A particle in a wavy disc with the harmonics 2, 4 and 6

A hard wall follows (1.25ρ cos t, ρ sin t), with ρ = 1 + 0.1 cos 2t − 0.1 cos 4t − 0.02 cos 6t. Bound the lowest eigenvalue λ of the continuum −∇² inside.

Bounds, including those on the sums u and v, are rounded outwards (lower ones down, upper ones up). Percentages come from the printed bounds.

The area is 1.26275π, so Faber–Krahn gives λ ≥ 4.579. In polar coordinates, these two sums solve −∇²ψ = k²ψ exactly, for k = 2.23 and 2.33:

u = J₀(2.23r) + 0.79 J₂(2.23r) cos 2θ − 1.6 J₄(2.23r) cos 4θ + 1.1 J₆(2.23r) cos 6θ
v = J₀(2.33r) + 0.72 J₂(2.33r) cos 2θ − 1.4 J₄(2.33r) cos 4θ + 1.9 J₆(2.33r) cos 6θ

Along the part of the wall that symmetry doesn't repeat, with each term rounded to three decimals and left out if that gives zero:

t | r, θ | u on the wall | v on the wall
0° | 1.225, 0.0° | −0.156 + 0.373 − 0.158 + 0.008 = 0.067 | −0.207 + 0.346 − 0.159 + 0.017 = −0.003
7.5° | 1.241, 6.0° | −0.172 + 0.367 − 0.150 + 0.007 = 0.052 | −0.221 + 0.340 − 0.151 + 0.014 = −0.018
15° | 1.280, 12.1° | −0.207 + 0.347 − 0.120 + 0.003 = 0.023 | −0.254 + 0.319 − 0.121 + 0.006 = −0.050
22.5° | 1.320, 18.3° | −0.240 + 0.307 − 0.057 − 0.004 = 0.006 | −0.284 + 0.281 − 0.057 − 0.008 = −0.068
30° | 1.336, 24.8° | −0.253 + 0.249 + 0.033 − 0.010 = 0.019 | −0.296 + 0.227 + 0.033 − 0.022 = −0.058
37.5° | 1.311, 31.5° | −0.233 + 0.173 + 0.115 − 0.011 = 0.044 | −0.278 + 0.159 + 0.115 − 0.024 = −0.028
45° | 1.245, 38.7° | −0.175 + 0.083 + 0.150 − 0.005 = 0.053 | −0.225 + 0.076 + 0.151 − 0.011 = −0.009
52.5° | 1.151, 46.2° | −0.080 − 0.015 + 0.128 + 0.001 = 0.034 | −0.134 − 0.014 + 0.129 + 0.001 = −0.018
60° | 1.047, 54.2° | 0.037 − 0.105 + 0.075 + 0.003 = 0.010 | −0.017 − 0.099 + 0.076 + 0.006 = −0.034
67.5° | 0.952, 62.6° | 0.153 − 0.173 + 0.022 + 0.002 = 0.004 | 0.100 − 0.166 + 0.023 + 0.004 = −0.039
75° | 0.880, 71.5° | 0.246 − 0.217 − 0.014 = 0.015 | 0.196 − 0.209 − 0.014 + 0.001 = −0.026
82.5° | 0.835, 80.7° | 0.304 − 0.240 − 0.033 = 0.031 | 0.255 − 0.232 − 0.034 − 0.001 = −0.012
90° | 0.820, 90.0° | 0.323 − 0.247 − 0.039 − 0.001 = 0.036 | 0.276 − 0.239 − 0.040 − 0.002 = −0.005

A fine grid with a bound on the second derivative proves u ≥ 0.0040 and v ≤ −0.0024 on the whole wall. As v(0) = 1, a nodal domain of v lies inside, so λ ≤ 2.33² = 5.4289. If u were negative somewhere inside, that nodal domain would have the level 2.23², and so by Faber–Krahn an area of at least 1.162π. For r ≤ 0.35, |Jₘ(x)| ≤ (x/2)ᵐ/m! gives u ≥ J₀(0.7805) − 0.062 > 0. The remaining area 1.14025π is too small. So u is positive, and by Barta λ ≥ 2.23² = 4.9729. Linear programs for the coefficients, which must leave a margin for the gaps in the grid, give:

highest order | lower | upper | gap/upper | time
0 | 3.24 | 8.61 | 62% | 0.2 s
2 | 4.25 | 6.17 | 31% | 0.4 s
4 | 5.00 | 5.40 | 7.4% | 0.4 s
8 | 5.14 | 5.26 | 2.3% | 0.6 s
14 | 5.175 | 5.216 | 0.79% | 0.8 s
22 | 5.190 | 5.201 | 0.21% | 1.2 s
34 | 5.1924 | 5.1987 | 0.12% | 1.7 s

The best lower bound, 5.1924, beats Faber–Krahn by 13%.